Onsager's lower bound for Am¹⁷⁺

The americium ion Am¹⁷⁺ has 78 electrons and a fixed nucleus, with H = Σᵢ(−½∇ᵢ² − 95/rᵢ) + W (continuum, nonrelativistic, atomic units), where W sums 1/rᵢⱼ over 3003 pairs. Bound its lowest energy E by replacing W with a one-electron potential.

Bounds are rounded outwards (lower ones down, upper ones up). Gaps and percentages come from the printed numbers.

The Hartree–Fock determinant [Xe] 4f¹⁴ 5d¹⁰ ¹S gives E ≤ −27615. Its repulsion, 9351, is a spherical Hartree energy of 9794 less X = 443 for exchange and self-interaction. Dropping W leaves hydrogenic shells with 2, 8, 18, 32 and 18 electrons, so E ≥ −95²(2/2 + 8/8 + 18/18 + 32/32 + 18/50) = −39349.

Smear each electron into a unit cloud ∝ exp(−|x − xᵢ|²/s²). By Newton's theorem two clouds repel by at most 1/rᵢⱼ, and the 78 clouds minus any screening charge σ have positive Coulomb energy, a square that we drop. If σ is a sum of Gaussians with charges q and radii a,

W ≥ Σᵢu(rᵢ) − D,  u(r) = Σq erf(r/√(a² + s²))/r − 1/(√(2π)s),  D = ΣΣqq′/√(π(a² + a′²)).

The electrons are now independent, so E is at least the sum of the 78 lowest levels of −½∇² − 95/r + u, less D. One Gaussian, with q = 63, a = 0.19 and s = 0.051, makes u = 63 erf(r/√0.038701)/r − 1/(0.051√(2π)) and D = 63²/(0.19√(2π)) ≤ 8333.70. Sturm counts bound the levels from below, per electron: 1s² −4160.01, 2s² −788.44, 2p⁶ −784.59, 3s² −209.00, 3p⁶ −202.40, 3d¹⁰ −188.14, 4s² −75.65, 4p⁶ −71.02, 4d¹⁰ −61.09, 4f¹⁴ −44.55, 5s² −43.65, 5p⁶ −41.66, 5d¹⁰ −37.65, so E ≥ −20644.02 − 8333.70 ≥ −28978.

Mean radii run from 0.016 to 0.78, so let each electron take, at each r, the allowed s that makes u largest. Each row refits the parameters (the first four rows start from the later ones), and its gap is measured from −27615.

Gaussians in σ | total charge | allowed widths | E ≥ | gap | gap/X | seconds
1 | 63 | 0.051 | −28978 | 1363 | 3.08 | 0.9
5 | 78.13 | 0.041 | −28486 | 871 | 1.97 | 0.6
4 | 78.2 | 0.024, 0.081 | −28195 | 580 | 1.31 | 1
5 | 78 | 0.018, 0.043, 0.11 | −28122 | 507 | 1.14 | 1
1 | 62.2 | all | −28736 | 1121 | 2.53 | 0.4
2 | 73 | all | −28119 | 504 | 1.14 | 0.5
3 | 76.6 | all | −28057 | 442 | 0.998 | 2
4 | 77.7 | all | −28045 | 430 | 0.971 | 2
5 | 77.9 | all | −28043 | 428 | 0.966 | 3

Of the first row's gap, more Gaussians alone remove 36%, free widths alone 18%, and both 69%.

With the single width 0.041, (q, a) = (0.83, 0.041), (4.4, 0.051), (14.1, 0.094), (32.3, 0.24), (26.5, 0.59) gives D ≤ 9315.11 and, per electron, the lower bounds 1s² −4079.08, 2s² −737.24, 2p⁶ −725.74, 3s² −198.91, 3p⁶ −189.66, 3d¹⁰ −168.74, 4s² −64.76, 4p⁶ −60.05, 4d¹⁰ −50.31, 4f¹⁴ −36.19, 5s² −29.30, 5p⁶ −27.37, 5d¹⁰ −23.73, so E ≥ −19169.96 − 9315.11 ≥ −28486.

The last row's (q, a) = (1.6, 0.015), (5, 0.04), (14.1, 0.098), (32.6, 0.25), (24.6, 0.6) gives D ≤ 9678.48 (the unrounded sum of self-energies near 68.1, 249, 809, 1696, 402 and cross terms near 211, 257, 235, 74.0, 752, 726, 231, 1932, 644, 1392). At a few radii, with one term for each Gaussian and the smeared electron's self-energy last, adding the terms as rounded:

r | best s | u(r) | screened charge 95 − ru
0.01 | 0.011 | 88 + 133 + 161 + 147 + 46 − 36 = 539 | 89.6
0.03 | 0.017 | 50 + 112 + 155 + 146 + 46 − 23 = 486 | 80.4
0.1 | 0.036 | 16.0 + 49.6 + 116.2 + 138.4 + 45.8 − 11.1 = 354.9 | 59.5
0.3 | 0.084 | 5.3 + 16.7 + 47.0 + 97.0 + 42.3 − 4.7 = 203.6 | 33.9
1 | 0.32 | 1.60 + 5.00 + 14.10 + 32.58 + 23.68 − 1.25 = 75.71 | 19.3

Its lowest levels, beside those of the bare nucleus:

subshell | electrons | −95²/2n² | level ≥ | running sum
1s | 2 | −4513 | −3988.95 | −7977.90
2s | 2 | −1128 | −712.51 | −9402.92
2p | 6 | −1128 | −692.36 | −13557.08
3s | 2 | −501 | −192.93 | −13942.94
3p | 6 | −501 | −182.65 | −15038.84
3d | 10 | −501 | −163.01 | −16668.94
4s | 2 | −282 | −59.70 | −16788.34
4p | 6 | −282 | −54.80 | −17117.14
4d | 10 | −282 | −45.50 | −17572.14
4f | 14 | −282 | −32.51 | −18027.28
5s | 2 | −181 | −22.59 | −18072.46
5p | 6 | −181 | −20.55 | −18195.76
5d | 10 | −181 | −16.83 | −18364.06

So E ≥ −18364.06 − 9678.48 ≥ −28043, and the gap of 428 is 1.5% of the upper bound's size and 4.6% of the repulsion. Deleting each Gaussian in turn, without refitting, costs 66, 316, 1136, 2151 and 441.

Evaluating each step in the determinant splits the gap (uncertified):

source | first row | last row
smearing | 558 | 186
square: clouds about their mean | 332 | 238
square: that mean minus σ | 392 | 1
the rest: orbital relaxation, mesh and rounding | 81 | 3

The hole energy, u minus the potential of σ, stands in for exchange. Per electron:

orbital | ⟨r⟩ | s there | exchange | hole energy | ratio
1s | 0.016 | 0.012 | −33.5 | −51.2 | 1.5
2s | 0.066 | 0.027 | −14.1 | −24.4 | 1.7
2p | 0.056 | 0.024 | −14.0 | −27.1 | 1.9
3s | 0.16 | 0.050 | −7.28 | −13.2 | 1.8
3p | 0.16 | 0.050 | −7.15 | −13.9 | 1.9
3d | 0.14 | 0.045 | −7.01 | −14.7 | 2.1
4s | 0.35 | 0.096 | −3.97 | −7.19 | 1.8
4p | 0.35 | 0.096 | −3.81 | −7.30 | 1.9
4d | 0.34 | 0.094 | −3.55 | −7.32 | 2.1
4f | 0.33 | 0.091 | −3.13 | −7.25 | 2.3
5s | 0.70 | 0.21 | −1.79 | −3.45 | 1.9
5p | 0.72 | 0.22 | −1.64 | −3.37 | 2.1
5d | 0.78 | 0.24 | −1.32 | −3.11 | 2.4

Summed over the determinant's electrons, hole energies overshoot exchange by 35, 99, 129, 123 and 32 in shells n = 1, 2, 3, 4 and 5. The gap is 27 times the 5d orbital's binding energy, 15.9, far too coarse for ionization energies.